An exotic atom with one τ⁻, one p̄ and four π⁻ around a charge 6

One τ⁻, one p̄ and four π⁻, with masses rounded to 13, 6.7 and 1, move in the continuum around a fixed point charge, with Coulomb forces alone: H = Σ (pᵢ²/(2mᵢ) − 6/rᵢ) + Σ 1/rᵢⱼ. The π⁻ are bosons. Bound the lowest energy E.

Final and intermediate bounds are rounded outwards (lower ones down, upper ones up). Gaps come from the printed bounds.

1. No repulsion. The 1s orbitals have exponents 78, 40.2 and 6 and energies −234, −120.6 and −18, so E ≥ −234 − 120.6 − 4·18 = −426.6.

2. Pair projections. By Cauchy–Schwarz, 1/rᵢⱼ is at least 1/⟨rᵢⱼ⟩ times the projector on both being in 1s. For 1s exponents a and b, ⟨r⟩ = 3/(2a) + 3/(2b) − (3a² + 7ab + 3b²)/(2(a + b)³). With lengths in units of 1/6:
τ⁻p̄: ⟨r⟩ = 3/26 + 3/13.4 − (3·13² + 7·13·6.7 + 3·6.7²)/(2·19.7³) ≤ 0.2575, and 6/0.2575 ≥ 23.30
τ⁻π⁻: ⟨r⟩ = 3/26 + 3/2 − (3·13² + 7·13 + 3·1²)/(2·14³) ≤ 1.506, and 6/1.506 ≥ 3.98
p̄π⁻: ⟨r⟩ = 3/13.4 + 3/2 − (3·6.7² + 7·6.7 + 3·1²)/(2·7.7³) ≤ 1.522, and 6/1.522 ≥ 3.94
π⁻π⁻: ⟨r⟩ = 35/16 ≤ 2.188, and 6/2.188 ≥ 2.74
Leaving 1s costs at least 175.5 for τ⁻, 90.4 for p̄ and 13.5 for π⁻. The projectors commute, so it's enough to list the extra energy by how many of each species stay in 1s:
(1, 1, 4): 23.30 + 4·3.98 + 4·3.94 + 6·2.74 = 71.42
(1, 1, 3): 13.5 + 23.30 + 3·3.98 + 3·3.94 + 3·2.74 = 68.78
(1, 1, 2): 2·13.5 + 23.30 + 2·3.98 + 2·3.94 + 2.74 = 68.88
(1, 1, 1): 3·13.5 + 23.30 + 3.98 + 3.94 = 71.72
(1, 1, 0): 4·13.5 + 23.30 = 77.3
(1, 0, 4): 90.4 + 4·3.98 + 6·2.74 = 122.76
(0, 1, 4): 175.5 + 4·3.94 + 6·2.74 = 207.7
In all other cases the excitations alone cost more than the first row. The least is at (1, 1, 3), so E ≥ −426.6 + 68.78 ≥ −357.9.

3. A trial state. The orbital e^(−ar) has ⟨p²⟩ = a² and ⟨1/r⟩ = a, and repels e^(−br) by ab(a² + 3ab + b²)/(a + b)³. Use e^(−77r) for τ⁻, e^(−36r) for p̄ and e^(−3r) for π⁻.
τ⁻: 77²/26 − 6·77 ≤ −233.9
p̄: 36²/13.4 − 6·36 ≤ −119.2
π⁻: 3²/2 − 6·3 = −13.5
τ⁻p̄: ⟨1/r⟩ = 77·36·(77² + 3·77·36 + 36²)/113³ ≤ 29.86
τ⁻π⁻: ⟨1/r⟩ = 77·3·(77² + 3·77·3 + 3²)/80³ ≤ 3.00
p̄π⁻: ⟨1/r⟩ = 36·3·(36² + 3·36·3 + 3²)/39³ ≤ 2.97
π⁻π⁻: ⟨1/r⟩ = 5·3/8 ≤ 1.88
E ≤ −233.9 − 119.2 − 4·13.5 + 29.86 + 4·3.00 + 4·2.97 + 6·1.88 ≤ −342.0.

Result: −357.9 ≤ E ≤ −342.0. The gap is 18.8% of the trial energy's rise above step 1, 84.6. The trial orbitals correspond to charges of about 5.92 for τ⁻, 5.37 for p̄ and 3.00 for π⁻. Step 2 is limited by the escape of one π⁻ from 1s, which saves 2.64 against (1, 1, 4).

Second case. One τ⁻, one p̄ and four π⁻, with masses rounded to 13, 6.7 and 1, move in the continuum around a fixed point charge, with Coulomb forces alone: H = Σ (pᵢ²/(2mᵢ) − 12/rᵢ) + Σ 1/rᵢⱼ.

1. No repulsion. The 1s orbitals have exponents 156, 80.4 and 12 and energies −936, −482.4 and −72, so E ≥ −936 − 482.4 − 4·72 = −1706.4.

2. Pair projections. With lengths in units of 1/12:
τ⁻p̄: ⟨r⟩ = 3/26 + 3/13.4 − (3·13² + 7·13·6.7 + 3·6.7²)/(2·19.7³) ≤ 0.2575, and 12/0.2575 ≥ 46.60
τ⁻π⁻: ⟨r⟩ = 3/26 + 3/2 − (3·13² + 7·13 + 3·1²)/(2·14³) ≤ 1.506, and 12/1.506 ≥ 7.96
p̄π⁻: ⟨r⟩ = 3/13.4 + 3/2 − (3·6.7² + 7·6.7 + 3·1²)/(2·7.7³) ≤ 1.522, and 12/1.522 ≥ 7.88
π⁻π⁻: ⟨r⟩ = 35/16 ≤ 2.188, and 12/2.188 ≥ 5.48
Leaving 1s costs at least 702 for τ⁻, 361.8 for p̄ and 54 for π⁻.
(1, 1, 4): 46.60 + 4·7.96 + 4·7.88 + 6·5.48 = 142.84
(1, 1, 3): 54 + 46.60 + 3·7.96 + 3·7.88 + 3·5.48 = 164.56
(1, 1, 2): 2·54 + 46.60 + 2·7.96 + 2·7.88 + 5.48 = 191.76
(1, 0, 4): 361.8 + 4·7.96 + 6·5.48 = 426.52
(0, 1, 4): 702 + 4·7.88 + 6·5.48 = 766.4
In all other cases the excitations alone cost more than the first row. The least is at (1, 1, 4), so E ≥ −1706.4 + 142.84 ≥ −1563.6.

3. A trial state. Use e^(−155r) for τ⁻, e^(−76r) for p̄ and e^(−9r) for π⁻.
τ⁻: 155²/26 − 12·155 ≤ −935.9
p̄: 76²/13.4 − 12·76 ≤ −480.9
π⁻: 9²/2 − 12·9 = −67.5
τ⁻p̄: ⟨1/r⟩ = 155·76·(155² + 3·155·76 + 76²)/231³ ≤ 62.26
τ⁻π⁻: ⟨1/r⟩ = 155·9·(155² + 3·155·9 + 9²)/164³ ≤ 8.95
p̄π⁻: ⟨1/r⟩ = 76·9·(76² + 3·76·9 + 9²)/85³ ≤ 8.81
π⁻π⁻: ⟨1/r⟩ = 5·9/8 ≤ 5.63
E ≤ −935.9 − 480.9 − 4·67.5 + 62.26 + 4·8.95 + 4·8.81 + 6·5.63 ≤ −1519.7.

Result: −1563.6 ≤ E ≤ −1519.7. The gap is 23.5% of the trial energy's rise above step 1, 186.7. The trial orbitals correspond to charges of about 11.9 for τ⁻, 11.3 for p̄ and 9.00 for π⁻.

Third case. One τ⁻, one p̄ and four π⁻, with masses rounded to 13, 6.7 and 1, move in the continuum around a fixed point charge, with Coulomb forces alone: H = Σ (pᵢ²/(2mᵢ) − 20/rᵢ) + Σ 1/rᵢⱼ.

1. No repulsion. The 1s orbitals have exponents 260, 134 and 20 and energies −2600, −1340 and −200, so E ≥ −2600 − 1340 − 4·200 = −4740.

2. Pair projections. With lengths in units of 1/20:
τ⁻p̄: ⟨r⟩ = 3/26 + 3/13.4 − (3·13² + 7·13·6.7 + 3·6.7²)/(2·19.7³) ≤ 0.2575, and 20/0.2575 ≥ 77.66
τ⁻π⁻: ⟨r⟩ = 3/26 + 3/2 − (3·13² + 7·13 + 3·1²)/(2·14³) ≤ 1.506, and 20/1.506 ≥ 13.28
p̄π⁻: ⟨r⟩ = 3/13.4 + 3/2 − (3·6.7² + 7·6.7 + 3·1²)/(2·7.7³) ≤ 1.522, and 20/1.522 ≥ 13.14
π⁻π⁻: ⟨r⟩ = 35/16 ≤ 2.188, and 20/2.188 ≥ 9.14
Leaving 1s costs at least 1950 for τ⁻, 1005 for p̄ and 150 for π⁻.
(1, 1, 4): 77.66 + 4·13.28 + 4·13.14 + 6·9.14 = 238.18
(1, 1, 3): 150 + 77.66 + 3·13.28 + 3·13.14 + 3·9.14 = 334.34
(1, 0, 4): 1005 + 4·13.28 + 6·9.14 = 1112.96
(0, 1, 4): 1950 + 4·13.14 + 6·9.14 = 2057.4
In all other cases the excitations alone cost more than the first row. The least is at (1, 1, 4), so E ≥ −4740 + 238.18 ≥ −4501.9.

3. A trial state. Use e^(−260r) for τ⁻, e^(−130r) for p̄ and e^(−17r) for π⁻.
τ⁻: 260²/26 − 20·260 = −2600
p̄: 130²/13.4 − 20·130 ≤ −1338.8
π⁻: 17²/2 − 20·17 = −195.5
τ⁻p̄: ⟨1/r⟩ = 260·130·(260² + 3·260·130 + 130²)/390³ ≤ 105.93
τ⁻π⁻: ⟨1/r⟩ = 260·17·(260² + 3·260·17 + 17²)/277³ ≤ 16.88
p̄π⁻: ⟨1/r⟩ = 130·17·(130² + 3·130·17 + 17²)/147³ ≤ 16.58
π⁻π⁻: ⟨1/r⟩ = 5·17/8 ≤ 10.63
E ≤ −2600 − 1338.8 − 4·195.5 + 105.93 + 4·16.88 + 4·16.58 + 6·10.63 = −17669/4 ≤ −4417.2.

Result: −4501.9 ≤ E ≤ −4417.2. The gap is 26.2% of the trial energy's rise above step 1, 322.8. The trial orbitals correspond to charges of about 20.0 for τ⁻, 19.4 for p̄ and 17.0 for π⁻.